Intermediate Hamiltonians for a sum of two powers in two dimensions

In the continuum in two dimensions, H = −∇² + V(r) (ħ = 1, mass ½), with V(r) = r² + 15√r. Bound the lowest level E with |m| = 1 and with |m| = 2, by splitting off a solvable harmonic Hamiltonian H₀ and projecting the rest on N functions. Errors, in brackets, are relative to the kinetic energy.

Bounds are rounded outwards (lower ones down, upper ones up). Errors come from the printed numbers.

Write H = H₀ + W with W > 0. By Cauchy–Schwarz, W ≥ Σ|i⟩(B⁻¹)ᵢⱼ⟨j| for any N functions, where Bᵢⱼ = ⟨i|1/W|j⟩. Bazley takes H₀'s lowest eigenstates, so the levels are bounded below by those of an N×N matrix, but capped at the first level of H₀ that is left out. Ritz's upper bound uses ⟨i|W|j⟩ in place of B⁻¹. Integrals and eigenvalues are enclosed in interval arithmetic, and errors are measured from the middle of a validated node count's interval. The tables give that matrix's lowest eigenvalue, the cap, and the resulting bounds.

For |m| = 1, 19.2170 < E < 19.2171, with a kinetic energy near 4.40, and the next level is between 26.3920 and 26.3921, with a kinetic energy near 6.70. The base potential r² leaves W = 15√r. H₀'s levels begin 4, 8 and 12, and its first two reduced radial functions are r^(3/2) e^(−r²/2) and (1 − r²/2)r^(3/2) e^(−r²/2). In the first, ⟨1/W⟩ ≈ 0.0612708, whose inverse 16.3210 replaces ⟨W⟩ ≈ 16.9950. For N = 2, with normalized functions, B ≈ [[0.06127084, 0.01083126], [0.01083126, 0.05552669]] and B⁻¹ ≈ [[16.9039, −3.29734], [−3.29734, 18.6525]].
N | matrix's lowest | cap | lower | Ritz | lower, next level
1 | 20.321 | 8 | 8.0 (255%) | 21.00 (41%) | 8.0 (275%)
2 | 19.404 | 12 | 12.00 (164%) | 19.84 (14%) | 12.0 (215%)
3 | 19.1977 | 16 | 16.00 (73%) | 19.47 (5.7%) | 16.0 (155%)
4 | 19.1618 | 20 | 19.161 (1.3%) | 19.33 (2.6%) | 20.00 (95%)
6 | 19.1764 | 28 | 19.176 (0.93%) | 19.246 (0.66%) | 26.333 (0.88%)
The cap sets the lower bound on E at N = 1, 2 and 3.

Lowering the base to r² − 6 makes W more nearly constant, but lowers the caps. In its lowest state, ⟨1/W⟩ ≈ 0.04440292, whose inverse 22.5210 replaces ⟨W⟩ ≈ 22.9950. For N = 2, with normalized functions, B ≈ [[0.0444029, 0.00571027], [0.00571027, 0.0408296]] and B⁻¹ ≈ [[22.9335, −3.20739], [−3.20739, 24.9406]].
N | matrix's lowest | cap | lower | Ritz | lower, next level
1 | 20.521 | 2 | 2.0 (391%) | 21.00 (41%) | 2.0 (364%)
2 | 19.543 | 6 | 6.0 (300%) | 19.84 (14%) | 6.0 (304%)
3 | 19.2880 | 10 | 10.00 (209%) | 19.47 (5.7%) | 10.0 (245%)
4 | 19.21949 | 14 | 14.00 (119%) | 19.33 (2.6%) | 14.0 (185%)
6 | 19.2016 | 22 | 19.201 (0.36%) | 19.246 (0.66%) | 22.00 (66%)
The cap sets the lower bound on E at N = 1, 2, 3 and 4.
The lowered base gives the better lower bound on E at N = 6.

For |m| = 2, 23.52898 < E < 23.52899, with a kinetic energy near 5.67, and the next level is between 29.8910 and 29.8911, with a kinetic energy near 7.88. With the base r², H₀'s levels begin 6, 10 and 14, and its first two reduced radial functions are r^(5/2) e^(−r²/2) and (1 − r²/3)r^(5/2) e^(−r²/2). In the first, ⟨1/W⟩ ≈ 0.0536120, whose inverse 18.6525 replaces ⟨W⟩ ≈ 19.1194. For N = 2, with normalized functions, B ≈ [[0.0536120, 0.00773822], [0.00773822, 0.0502612]] and B⁻¹ ≈ [[19.0765, −2.93701], [−2.93701, 20.3482]].
N | matrix's lowest | cap | lower | Ritz | lower, next level
1 | 24.653 | 10 | 10.0 (239%) | 25.12 (28%) | 10.0 (252%)
2 | 23.766 | 14 | 14.00 (168%) | 24.05 (9.2%) | 14.0 (202%)
3 | 23.5612 | 18 | 18.00 (98%) | 23.72 (3.4%) | 18.0 (151%)
4 | 23.5188 | 22 | 22.00 (27%) | 23.602 (1.3%) | 22.00 (100%)
6 | 23.5173 | 30 | 23.517 (0.21%) | 23.544 (0.26%) | 29.870 (0.27%)
The cap sets the lower bound on E at N = 1, 2, 3 and 4.

Lowering the base to r² − 6 makes W more nearly constant, but lowers the caps. In its lowest state, ⟨1/W⟩ ≈ 0.04036515, whose inverse 24.7738 replaces ⟨W⟩ ≈ 25.1194. For N = 2, with normalized functions, B ≈ [[0.0403651, 0.00439429], [0.00439429, 0.0381522]] and B⁻¹ ≈ [[25.0885, −2.88964], [−2.88964, 26.5436]].
N | matrix's lowest | cap | lower | Ritz | lower, next level
1 | 24.774 | 4 | 4.0 (344%) | 25.12 (28%) | 4.0 (329%)
2 | 23.842 | 8 | 8.0 (274%) | 24.05 (9.2%) | 8.0 (278%)
3 | 23.6051 | 12 | 12.0 (203%) | 23.72 (3.4%) | 12.0 (227%)
4 | 23.5432 | 16 | 16.00 (133%) | 23.602 (1.3%) | 16.0 (176%)
6 | 23.52527 | 24 | 23.5252 (0.067%) | 23.544 (0.26%) | 24.00 (75%)
The cap sets the lower bound on E at N = 1, 2, 3 and 4.
The lowered base gives the better lower bound on E at N = 6.